Casimir bounds for Mn₁₆ as an octagonal antiprism

All 16 sites are Mn²⁺ (s = 5/2). H = Σ J Sᵢ·Sⱼ over 32 bonds (model values, cm⁻¹):
J = 1 on the path 1–2–…–16, 1–8, 1–9, 1–10, 2–10, 2–11, 3–11, 3–12, 4–12, 4–13, 5–13, 5–14, 6–14, 6–15, 7–15, 7–16, 8–16, 9–16
Bound E₀, the lowest of its 2.8×10¹² energies, by splitting H into solvable pieces.

Bounds, including those in the coupled state's steps, are rounded outwards (lower ones down, upper ones up). Gaps, the slack and its shares come from the printed numbers.

If H is a sum of pieces, E₀ is at least the sum of their lowest eigenvalues. S(A) sums the spins on the sites A, so S(A)² = Σ s(s+1) + 2Σ Sᵢ·Sⱼ. Two such spins of sizes a and b, coupled to c (written a ⊗ b → c), have S(A)·S(B) = [c(c+1) − a(a+1) − b(b+1)]/2. Images are under the 32 symmetries generated by (1 2)(3 8)(4 7)(5 6)(9 11)(12 16)(13 15), (1 8 7 6 5 4 3 2)(9 16 15 14 13 12 11 10) and (1 9 8 16 7 15 6 14 5 13 4 12 3 11 2 10).

Minimizing each bond, E₀ ≥ −32×(5/2)×(5/2 + 1) = −280. That would need S₁·S(2,8,9,10) = −4×8.75 = −35, below its minimum −27.5.

A star is a site with some of its neighbours. A linear program shares the couplings among stars:
  0.5 S₁·S(2,8,9,10) ≥ −0.5×(5/2)×(10 + 1) = −13.75 [16 images]
Pairs in several pieces get their full J: 2×0.5 = 1 on 1–2, 1–9 (and pairs equivalent by symmetry). So E₀ ≥ −16×13.75 = −220. No weights do better: ⟨Sᵢ·Sⱼ⟩ = −7.5 on 1–2; −6.25 on 1–9 (and images) obeys all such inequalities at this energy. But it makes S(1,2,10)² = 26.25 + 2×(−7.5 − 2×6.25) = −13.75, below its minimum 0.75.

Adding triangles:
  0.25 S₁·S(2,8) ≥ −0.25×(5/2)×(5 + 1) = −3.75 [16 images]
  0.25 S(1,2,10)² ≥ 0.25×(1/2)×(3/2) = 0.1875 [16 images]
Pairs in several pieces get their full J: 0.5 + 2×0.25 = 1 on 1–2; 2×0.5 = 1 on 1–9 (and pairs equivalent by symmetry). Subtract the squares' s(s+1) terms, 12×8.75 = 105. So E₀ ≥ −16×3.75 + 16×0.1875 − 105 = −162. Bicliques such as S(1,9)·S(8,10) gain nothing.

S(A)², S(B)² and S(A)·S(B) commute, so mixed pieces are solvable too, bonded or not:
  −(3/250) S(1,2)·S(9,14,15,16) + (1/100) S(1,2)² + (3/1000) S(9,14,15,16)² is least at 0 ⊗ 0 → 0: −(3/250)×0 + (1/100)×0 + (3/1000)×0 = 0 [32 images]
  −(7/500) S(1,2,9)·S(7,8,11) + (3/1000) S(1,2,9)² + (3/250) S(7,8,11)² is least at 1/2 ⊗ 1/2 → 1: −(7/500)×(1/4) + (3/1000)×(3/4) + (3/250)×(3/4) = 31/4000 [32 images]
  −(9/250) S(1,9)·S(2,7,11,16) + (3/125) S(1,9)² + (1/100) S(2,7,11,16)² is least at 5 ⊗ 9 → 14: −(9/250)×45 + (3/125)×30 + (1/100)×90 = 0 [16 images]
  −(1/250) S(1,13)·S(3,4,10,11) + (1/500) S(1,13)² + (1/500) S(3,4,10,11)² is least at 0 ⊗ 0 → 0: −(1/250)×0 + (1/500)×0 + (1/500)×0 = 0 [16 images]
  (181/500) S₁·S(2,8,9,10) + (37/500) S(2,8,9,10)² is least at 5/2 ⊗ 6 → 7/2: (181/500)×(−35/2) + (37/500)×42 = −3227/1000 [16 images]
  −(1/100) S₁·S(9,10,11,16) + (1/250) S(9,10,11,16)² is least at 5/2 ⊗ 3 → 11/2: −(1/100)×(15/2) + (1/250)×12 = −27/1000 [16 images]
  −(3/250) S(1,2)·S(4,11,12) + (13/1000) S(1,2)² + (1/500) S(4,11,12)² is least at 0 ⊗ 1/2 → 1/2: −(3/250)×0 + (13/1000)×0 + (1/500)×(3/4) = 3/2000 [32 images]
Pairs in several pieces get their full J: 2×181/500 + 37/250 + 2×13/500 + 2×3/125 + 2×1/50 + 3×1/125 + 8×3/500 + 4×1/250 − 2×7/500 − 2×9/250 = 1 on 1–2; 37/250 + 2×1/125 + 4×3/500 − 2×1/250 − 2×3/250 − 6×7/500 − 2×9/250 = 0 on 1–3; 2×1/50 + 1/125 + 2×3/500 − 2×1/250 − 2×3/250 − 2×7/500 = 0 on 1–4; 2×181/500 + 2×37/250 + 6/125 + 2×1/50 + 2×3/500 + 3×1/250 − 2×1/250 − 2×1/100 − 4×3/250 − 4×7/500 = 1 on 1–9; 2×37/250 + 2×3/500 + 4×1/250 − 2×1/250 − 2×1/100 − 8×3/250 − 4×7/500 − 4×9/250 = 0 on 1–11; 2×3/125 + 1/50 + 1/250 − 6×3/250 = 0 on 1–12, 1–13 (and pairs equivalent by symmetry). Subtract the squares' s(s+1) terms, (252/25)×(35/4) = 441/5. So E₀ ≥ 32×31/4000 − 16×3227/1000 − 16×27/1000 + 32×3/2000 − 441/5 = −17496/125.

Any state's mean energy bounds E₀ from above. A collinear state with 2, 4, 6, 8, 9, 11, 13, 15 down frustrates 1–10, 2–11, 3–12, 4–13, 5–14, 6–15, 7–16, 8–9 and gives −24×6.25 + 8×6.25 = −100. In a coupled state Sᵢ acts as gᵢS(A) (projection theorem), with g = 1 at first. Joining A to B adds the energy K times the product S(A)·S(B), where K = Σ J gᵢgⱼ over the bonds between them:
  Align S(2,4,11) to 15/2: g = 1/3, inner bonds 1×6.25 = 6.25.
  Align S(5,7,14) to 15/2: g = 1/3, inner bonds 1×6.25 = 6.25.
  S(5,7,14) with S₆, 15/2 ⊗ 5/2 → 5: product (30 − 63.75 − 8.75)/2 = −21.25, K = 3×1×(1/3) = 1, energy −21.25; g scales by (63.75 − 21.25)/30 = 17/12 and −5/12.
  S(5,6,7,14) with S₁₂, 5 ⊗ 5/2 → 15/2: product (63.75 − 30 − 8.75)/2 = 12.5, K = 0, energy 0; g scales by (30 + 12.5)/63.75 = 2/3 and 1/3.
  S(2,4,11) with S₃, 15/2 ⊗ 5/2 → 5: product (30 − 63.75 − 8.75)/2 = −21.25, K = 3×1×(1/3) = 1, energy −21.25; g scales by (63.75 − 21.25)/30 = 17/12 and −5/12.
  S(5,6,7,12,14) with S₁₃, 15/2 ⊗ 5/2 → 5: product (30 − 63.75 − 8.75)/2 = −21.25, K = 2×1×(17/54) + 1×(1/3) = 26/27, energy −1105/54; g scales by (63.75 − 21.25)/30 = 17/12 and −5/12.
  S(5,6,7,12,13,14) with S₁₆, 5 ⊗ 5/2 → 15/2: product (63.75 − 30 − 8.75)/2 = 12.5, K = 1×(289/648) = 289/648, energy 7225/1296; g scales by (30 + 12.5)/63.75 = 2/3 and 1/3.
  S(5,6,7,12,13,14,16) with S₁₅, 15/2 ⊗ 5/2 → 5: product (30 − 63.75 − 8.75)/2 = −21.25, K = 1×(−85/324) + 2×1×(289/972) + 1×(1/3) = 647/972, energy < −14.144; g scales by (63.75 − 21.25)/30 = 17/12 and −5/12.
  S₁ with S(5,6,7,12…16), 5/2 ⊗ 5 → 15/2: product (63.75 − 8.75 − 30)/2 = 12.5, K = 0, energy 0; g scales by (8.75 + 12.5)/63.75 = 1/3 and 2/3.
  S(2,3,4,11) with S₉, 5 ⊗ 5/2 → 15/2: product (63.75 − 30 − 8.75)/2 = 12.5, K = 0, energy 0; g scales by (30 + 12.5)/63.75 = 2/3 and 1/3.
  S(1,5,6,7,12…16) with S₈, 15/2 ⊗ 5/2 → 5: product (30 − 63.75 − 8.75)/2 = −21.25, K = 1×(1/3) + 1×(4913/17496) + 1×(17/54) > 0.92895, energy < −19.740; g scales by (63.75 − 21.25)/30 = 17/12 and −5/12.
  S(1,5,6,7,8,12…16) with S(2,3,4,9,11), 5 ⊗ 15/2 → 5/2: product (8.75 − 30 − 63.75)/2 = −42.5, K > 0.47228, energy < −20.071; g scales by (30 − 42.5)/8.75 = −10/7 and 17/7.
  S(1…9,11…16) with S₁₀, 5/2 ⊗ 5/2 → 0: product (0 − 8.75 − 8.75)/2 = −8.75, K = 1×(−85/126) + 2×1×(289/378) + 1×(17/21) = 629/378, energy −3145/216.
So E₀ ≤ 2×6.25 − 2×21.25 − 1105/54 + 7225/1296 − 14.144 − 19.740 − 20.071 − 3145/216 < −113.40, with S = 0.

method | certified E₀ | relative gap to −124.72
32 bonds | ≥ −280.00 | 125%
+ 176 stars | ≥ −220.00 | 76%
+ 16 triangles | ≥ −162.00 | 30%
+ 16 bicliques | ≥ −162.00 | 30%
160 pieces as above | ≥ −139.97 | 12%
best mixed pieces found on pairs, ≤ 6 connected sites, stars or bicliques (<0.1 s) | ≥ −139.20 | 12%
SDP, ⟨O†O⟩ ≥ 0 for O linear in the spins (8 moments, <0.1 s) | ≥ −152.58 | 22%
SDP, O quadratic (284 moments, 0.5 s) | ≥ −127.48 | 2.2%
collinear | ≤ −100.00 | 20%
coupled | ≤ −113.40 | 9.1%
matrix-product state (80 multiplets kept, S = 0, 8 s) | ≤ −124.72 | 0

Uncertified ⟨Sᵢ·Sⱼ⟩, averaged over images, in the matrix-product state (coupled state in brackets): −5.14 (−6.62) on 1–2, −2.66 (−0.47) on 1–9. The last split's slack, −124.72 + 139.968 = 15.248, divides among its pieces by how far their means in that state (from unrounded correlations) exceed their minima:
piece | mean | minimum | share with images
−0.014 S(1,2,9)·S(7,8,11) + 0.003 S(1,2,9)² + 0.012 S(7,8,11)² | 0.124 | 31/4000 | 24%
−0.036 S(1,9)·S(2,7,11,16) + 0.024 S(1,9)² + 0.01 S(2,7,11,16)² | 0.215 | 0 | 23%
0.362 S₁·S(2,8,9,10) + 0.074 S(2,8,9,10)² | −3.023 | −3.227 | 21%
−0.012 S(1,2)·S(9,14,15,16) + 0.01 S(1,2)² + 0.003 S(9,14,15,16)² | 0.065 | 0 | 14%
−0.012 S(1,2)·S(4,11,12) + 0.013 S(1,2)² + 0.002 S(4,11,12)² | 0.058 | 0.0015 | 12%
−0.004 S(1,13)·S(3,4,10,11) + 0.002 S(1,13)² + 0.002 S(3,4,10,11)² | 0.033 | 0 | 3%
−0.01 S₁·S(9,10,11,16) + 0.004 S(9,10,11,16)² | −0.002 | −0.027 | 3%